Is there a gap in a chain that penalizes one entangled pair state?

Each site of an infinite chain has the states |0⟩, |1⟩, |2⟩, and H = Σhᵢ, where hᵢ acts on 2 consecutive sites as P₁ + P₂, with orthogonal projectors on
P₁: |01⟩ − 3|12⟩ − |20⟩
P₂: the span of |02⟩, |10⟩
Bound Δ, the infimum of the positive spectrum over all finite defects and domain walls between zero-energy states.

All bounds are rounded outwards (lower ones down, upper ones up). The percentage width comes from the printed bounds, as does the percentage after “at least”, which is rounded down.

Up to period 3, the repeating patterns on which no term acts are 0, 1 and 2.

Upper bounds. H maps a finite defect in such patterns only to other shapes and positions of it, and any positive level among these is at least Δ (z is the Bloch phase per step, tried at ±1). A search of hundreds of defects for low levels gave these examples:
- …000 222… cannot move. On it H = 1.
- …222 0 111… and …222 12 111… form a closed class, which travels in steps of 1. On it 11H = [[2−z−z⁻¹,3−3z⁻¹], [3−3z,9]]. At z = 1 there is 1 zero mode, and the next level is 9/11.
- …000 1 222… and …000 20 222… form a closed class, which travels in steps of 1. On it 11H = [[10−3z−3z⁻¹,−1+3z⁻¹], [−1+3z,23]]. At z = 1 the lowest level is (27 − √377)/22 ≤ 0.3448.
- …222 02 000… reaches more than 1000 shapes. Keeping 3, 10, 40, 200, 1000 of them, always adding the narrowest neighbour (widths up to 3, 4, 12, 52, 252), and minimizing ⟨H²⟩/⟨H⟩, which ignores zero modes, gives Δ ≤ 0.779, 0.444, 0.32659, 0.326166, 0.326166, the last at z = 1.

On 3 sites, h₁+h₂ splits the strings on which it acts into connected classes:
001 012 020 122 202 (and 1 more with this spectrum): [[1,−3,−1,0,0], [−3,10,3,−3,−1], [−1,3,12,0,0], [0,−3,0,9,3], [0,−1,0,3,12]]/11, characteristic polynomial x(11x² − 19x + 7)(11x² − 25x + 13), eigenvalues 0, (19 − √53)/22, (25 − √53)/22, (19 + √53)/22, (25 + √53)/22
002 (and 5 more with this spectrum): 1
011 121 201 212 220: [[1,−3,−1,0,0], [−3,9,3,0,0], [−1,3,2,−3,−1], [0,0,−3,9,3], [0,0,−1,3,1]]/11, eigenvalues 0 (×3), 10/11, 12/11
102: 2

A short certificate, checked exactly, is M = 0.5{h₁,h₂} + 0.5{h₂,h₃} + {h₁,h₃} + ΣᵢΣ_P aᵢ(P) Pᵢ ≥ 0, where h = ΣP:
projector | a₁, a₂, a₃ | 1 − Σa
P₁ | 0.2, 0.45, 0.2 | 0.15
P₂ | 0.23, 0.4, 0.22 | 0.15
The anticommutators have total weight 1 at each distance up to 2, as in H², and farther terms commute and have products ≥ 0. So the translates of M add up to at most H² − 0.15H, and Δ ≥ 0.15.

Lower bounds. Let εₘ be the least nonzero level of m consecutive terms with open ends. Terms more than 1 apart commute, so their products are ≥ 0, and ‖h‖ ≤ 1. Squaring the block and adding its translates, as Knabe did, then gives Δ ≥ (mεₘ − 1)/(m − 1). Gosset and Mozgunov's weights j(m + 1 − j) on the terms give (28/27)(ε₆ − 3/28) at m = 6. More flexibly, a semidefinite program makes Σᵢⱼhᵢhⱼ/(m − |i − j|) − γΣhᵢ/m + Y⊗1 − 1⊗Y ≥ 0 on the block, where Y acts on the excited states of m − 1 terms, within each class of strings that they connect. Over all translates Y cancels and only distant products are missing, so H² ≥ γH and Δ ≥ γ.
m | largest matrix | εₘ ≥ | in the class of | Knabe | Gosset–Mozgunov | unknowns in Y | γ | seconds
2 | 5 | 0.5327 | 001 | 0.0654 | 0.0654 | 3 | 0.0654 | 0.02
3 | 15 | 0.3884 | 0010 | 0.0826 | 0.122 | 30 | 0.276 | 0.07
4 | 29 | 0.3590 | 00010 | 0.145 | 0.189 | 241 | 0.32576 | 0.2
5 | 87 | 0.3459 | 000010 | 0.182 | 0.222 | 1710 | 0.326132 | 2
6 | 181 | 0.3390 | 0000010 | 0.2068 | 0.240 | – | not run | 0.2

What mattered at m = 5. Each version of that inequality is limited by a worst block state (uncertified), whose products at distance 0, 1, … add up to about the best γ, in units of its energy. With Y = 0 it has 8, 25, 34, 25, 8% of its energy on successive terms (averaged over degenerate states), whereas Y forces equal shares.
version | % of its energy in the leading parts of h | products by distance | γ
Y = 0 | P₁: 72, P₂: 28 | 1.000, −0.833, 0.022, 0.0002, ≈0 | 0.189
no products beyond distance 1 | P₁: 77, P₂: 23 | 1.000, −0.779 | 0.221
full | P₁: 76, P₂: 24 | 1.000, −0.705, 0.031, 0.0002, ≈0 | 0.326132

So 0.326132 ≤ Δ ≤ 0.326166, a width of 0.010% of the upper bound. The level ε₆ exceeds Δ by at least 3.9%.